The band edge of a layered potential

(a) A particle on the line has H = −d²/dx² + V (ħ²/2m = 1). V is periodic, and each period has layers of widths w = (1, 1, 1/2, 1/2) and heights h = (0, 6, 8, 6). Enclose the bottom E₀ of the spectrum.
(b) As in (a), with h = (0, 6, 8, 16).

Bounds are rounded outwards (lower ones down, upper ones up), the free gap is rounded down, and the rank-one test's sum is rounded up. Percentages come from the rounded numbers as printed.

(a) The bottom belongs to a periodic function, and H ≥ V + W′ − W² for any W. The mean of V is μ = (6 + 4 + 3)/3 = 13/3, an upper bound. With W′ = μ − V, W passes the interfaces at 0, 13/3, 8/3, 5/6, 0 plus a constant, so centring it gives E₀ ≥ 13/3 − (13/6)² = −13/36 > −0.37, no better than min V.

On one period −d²/dx² ≥ Δ(1 − |1⟩⟨1|), with Δ ≤ 4π²/(Σw)², the free gap, and |1⟩ the normalized constant. By Cauchy–Schwarz, H ≥ E if E < Δ and Σw/(h + Δ − E) ≤ Σw/Δ. Here 4π²/9 > 13/3 = Δ, and E = 17/8 passes the rank-one test: 24/53 + 24/197 + 12/245 + 12/197 ≤ 0.6846 ≤ 9/13. So E₀ ≥ 17/8 > 2.12.

For an upper bound let g be periodic with mean zero and g″ = V − μ, so that ∫Vg = −∫g′². At depth t in each layer, the first-order correction is
  g = 13/36 + 9t/4 − 13t²/6: ∫g′² = 679/432, ∫g² = 659/1080
  g = 4/9 − 25t/12 + 5t²/6: ∫g′² = 775/432, ∫g² = 17/72
  g = −29/36 − 5t/12 + 11t²/6: ∫g′² = 229/864, ∫g² = 3337/11520
  g = −5/9 + 17t/12 + 5t²/6: ∫g′² = 1477/864, ∫g² = 101/2304
In all ∫g′² = 769/144, ∫g² = 20387/17280 and ∫(V − μ)g² = −1807/1620. So 1 + g gives E₀ ≤ 13/3 + (−769/144 − 1807/1620)/(3 + 20387/17280) < 2.79.

So 2.12 ≤ E₀ ≤ 2.79, a gap of 41% of the depth below V's mean (1.62). Numerically (uncertified) E₀ ≈ 2.711. On the same scale the lower bounds −0.37 and 2.12 miss it by 190% and 36%, and the upper bounds 4.34 and 2.79 by 101% and 4.9%.

(b) The mean of V is μ = (6 + 4 + 8)/3 = 6, an upper bound. With W′ = μ − V, W passes the interfaces at 0, 6, 6, 5, 0 plus a constant, so centring it gives E₀ ≥ 6 − 3² = −3, no better than min V.

Here 4π²/9 > 13/3 = Δ, and E = 9/4 passes the rank-one test: 12/25 + 12/97 + 6/121 + 6/217 ≤ 0.681 ≤ 9/13. So E₀ ≥ 9/4 = 2.25.

At depth t in each layer, the first-order correction is
  g = −1/3 + 13t/3 − 3t²: ∫g′² = 43/9, ∫g² = 241/270
  g = 1 − 5t/3: ∫g′² = 25/9, ∫g² = 7/27
  g = −2/3 − 5t/3 + t²: ∫g′² = 13/18, ∫g² = 1111/2160
  g = −5/4 − 2t/3 + 5t²: ∫g′² = 49/18, ∫g² = 233/432
In all ∫g′² = 11, ∫g² = 397/180 and ∫(V − μ)g² = 16/15. So 1 + (1/2)g gives E₀ ≤ 6 + (−33/4 + 4/15)/(3 + 397/720) = 9594/2557 < 3.76.

So 2.25 ≤ E₀ ≤ 3.76, a gap of 56% of the depth below V's mean (2.70). Numerically (uncertified) E₀ ≈ 3.299. On the same scale the lower bounds −3.00 and 2.25 miss it by 233% and 39%, and the upper bounds 6.00 and 3.76 by 100% and 17%.